Moment bounds for ions of spin 1 and 3/2 joined by a ligand at 90°

The cluster has seven orbitals and nine electrons, with model parameters in eV:
- ion A: orbitals d₁ and d₂ at ε = −12; U = 8, J = 1
- ligand L: orbitals x and y at ε = −8; U = 4, J = 0.8
- ion B: orbitals d₁, d₂ and d₃ at ε = −18; U = 8, J = 1
Each atom has Σ εᵢnᵢ + U Σ nᵢ↑nᵢ↓, plus Kanamori's (U − 5J/2)nᵢnⱼ − 2J Sᵢ·Sⱼ + J(c†ᵢ↑c†ᵢ↓cⱼ↓cⱼ↑ + h.c.) for each pair of its orbitals. The hopping −t Σσ (c†ᵢσ cⱼσ + h.c.) has t = 0.57 for A(d₁)–L(x), A(d₁)–L(y) and B(d₁)–L(y); t = −0.57 for B(d₁)–L(x); t = 0.1 for A(d₁)–B(d₁).

E(S) is this finite model's lowest energy with total spin S, measured from −74 eV, the rounded minimum without hopping. Do high-degree operators on single atoms or bilinears between atoms give the better lower bound?

Bounds are rounded outwards (lower ones down, upper ones up). Gaps and percentages come from the printed numbers, and those marked ≤ are rounded up.

Writing n(s) for n electrons with spin s, the interacting atoms have these lowest energies at and near their fillings:
- A: 1(1/2) at −12; 2(0) at −17; 2(1) at −19; 3(1/2) at −17
- L: 2(0) at −12.8; 2(1) at −14.4; 3(1/2) at −16; 4(0) at −16
- B: 2(0) at −29; 2(1) at −31; 3(1/2) at −36; 3(3/2) at −39; 4(0) at −35; 4(1) at −37

Without hopping, a lowest state has 2(1) on A, 4(0) on L and 3(3/2) on B, at −19 − 16 − 39. With it, numerical eigenvectors give E(1/2) ≤ −0.55219, E(3/2) ≤ −0.55337 and E(5/2) ≤ −0.55532. For certified lower bounds we minimize ⟨H⟩ over symmetric moments that make ⟨X†Y⟩ positive semidefinite for X and Y in one list for the whole cluster, in a state annihilated by Σnᵢ − 9, by the total Sᶻ − S and S⁺, and by operators that lead to an impossible sector. The list always has 1, c, c† and the bilinears within each atom.

One route adds the bilinears between atoms, which gives the D, Q and G conditions. The other makes each interacting atom's density matrix positive, and adds the spin-½ parts of its cubic operators c†cc and quintic ones c†c†ccc, with adjoints, in which just one orbital, a hopping one, appears an odd number of times. For example, with A's orbitals numbered in order, the commutator of c₁↑ with that atom's energy is −12c₁↑ + 8n₁↓c₁↑ + 5n₂↑c₁↑ + 6n₂↓c₁↑ − S⁻₂c₁↓ + c†₁↓c₂↓c₂↑. Spin dressing adds Sᶻc↑ + S⁻c↓, with an ion's spin and another atom's hopping electron.

constraints | moments for each S | seconds | E(1/2) ≥ | E(3/2) ≥ | E(5/2) ≥ | gap/|E(3/2)|
atomic density matrices | 211, 211, 211 | 1 | −0.798 | −0.721 | −0.5697 | 30%
those + cubic | 451, 451, 451 | 2.6 | −0.6140 | −0.5983 | −0.55533 | 8.1%
those + cubic + quintic | 1335, 1335, 1335 | 30 | −0.6043 | −0.5945 | −0.55533 | 7.4%
DQG | 359, 359, 359 | 1.4 | −0.5552 | −0.55383 | −0.55533 | 0.083%
DQG + atomic density matrices | 409, 409, 409 | 3.6 | −0.5546 | −0.55383 | −0.55533 | 0.083%
both routes | 1453, 1453, 1453 | 44 | −0.5541 | −0.55350 | −0.55533 | 0.023%
both + spin dressing | 1807, 1807, 1807 | 83 | −0.55277 | −0.55348 | −0.55533 | 0.020%

For the quartet, which hopping takes down to −0.553 eV, DQG ends within 0.46 meV, while the atomic route leaves 41.13 meV. The trial states put the quartet 1.95 meV above the sextet, and the table proves at least 1.84 meV. These are some uncertified optimal moments for S = 3/2, each rounded on its own, where a hop is Σσ (c†c + h.c.).

mean of | first row | with cubic | DQG | last row | trial state, symmetrized
electrons in A(d₁) | 1.000 | 1.070 | 1.100 | 1.100 | 1.100
electrons in A(d₂) | 1.186 | 1.070 | 1.000 | 1.000 | 1.000
electrons in L(x) | 1.793 | 1.877 | 1.899 | 1.899 | 1.899
electrons in L(y) | 1.895 | 1.881 | 1.900 | 1.901 | 1.901
electrons in B(d₁) | 1.000 | 1.096 | 1.100 | 1.100 | 1.100
electrons in B(d₂) | 1.063 | 1.004 | 1.000 | 1.000 | 1.000
spin squared on A | 1.766 | 1.824 | 1.874 | 1.875 | 1.875
spin squared on B | 3.526 | 3.568 | 3.574 | 3.575 | 3.575
hop A(d₁)–L(x) | 0.765 | 0.505 | 0.430 | 0.429 | 0.428
hop A(d₁)–L(y) | 0.371 | 0.464 | 0.415 | 0.416 | 0.416
hop A(d₁)–B(d₁) | 0.758 | 0.127 | 0.048 | 0.045 | 0.044
hop L(x)–B(d₁) | −0.746 | −0.479 | −0.429 | −0.428 | −0.428
spin product of A and B | −0.832 | −0.870 | −0.919 | −0.920 | −0.920

Scaling every hopping changes the comparison as follows, leaving out S = 5/2 (within 1 meV throughout).

S | factor | E(S) ≤ | with cubic | gap | DQG | gap
1/2 | 0.25 | −0.040234 | −0.04090 | 1.7% | −0.040260 | 0.065%
1/2 | 0.5 | −0.15500 | −0.1613 | 4.1% | −0.15517 | 0.11%
1/2 | 2 | −1.7074 | −2.018 | 18% | −1.7455 | 2.2%
1/2 | 4 | −4.5439 | −5.708 | 26% | −4.946 | 8.8%
3/2 | 0.25 | −0.040185 | −0.04082 | 1.6% | −0.040188 | ≤0.01%
3/2 | 0.5 | −0.15497 | −0.1604 | 3.5% | −0.15501 | 0.026%
3/2 | 2 | −1.7153 | −1.940 | 13% | −1.7190 | 0.22%
3/2 | 4 | −4.9439 | −5.458 | 10% | −4.9706 | 0.54%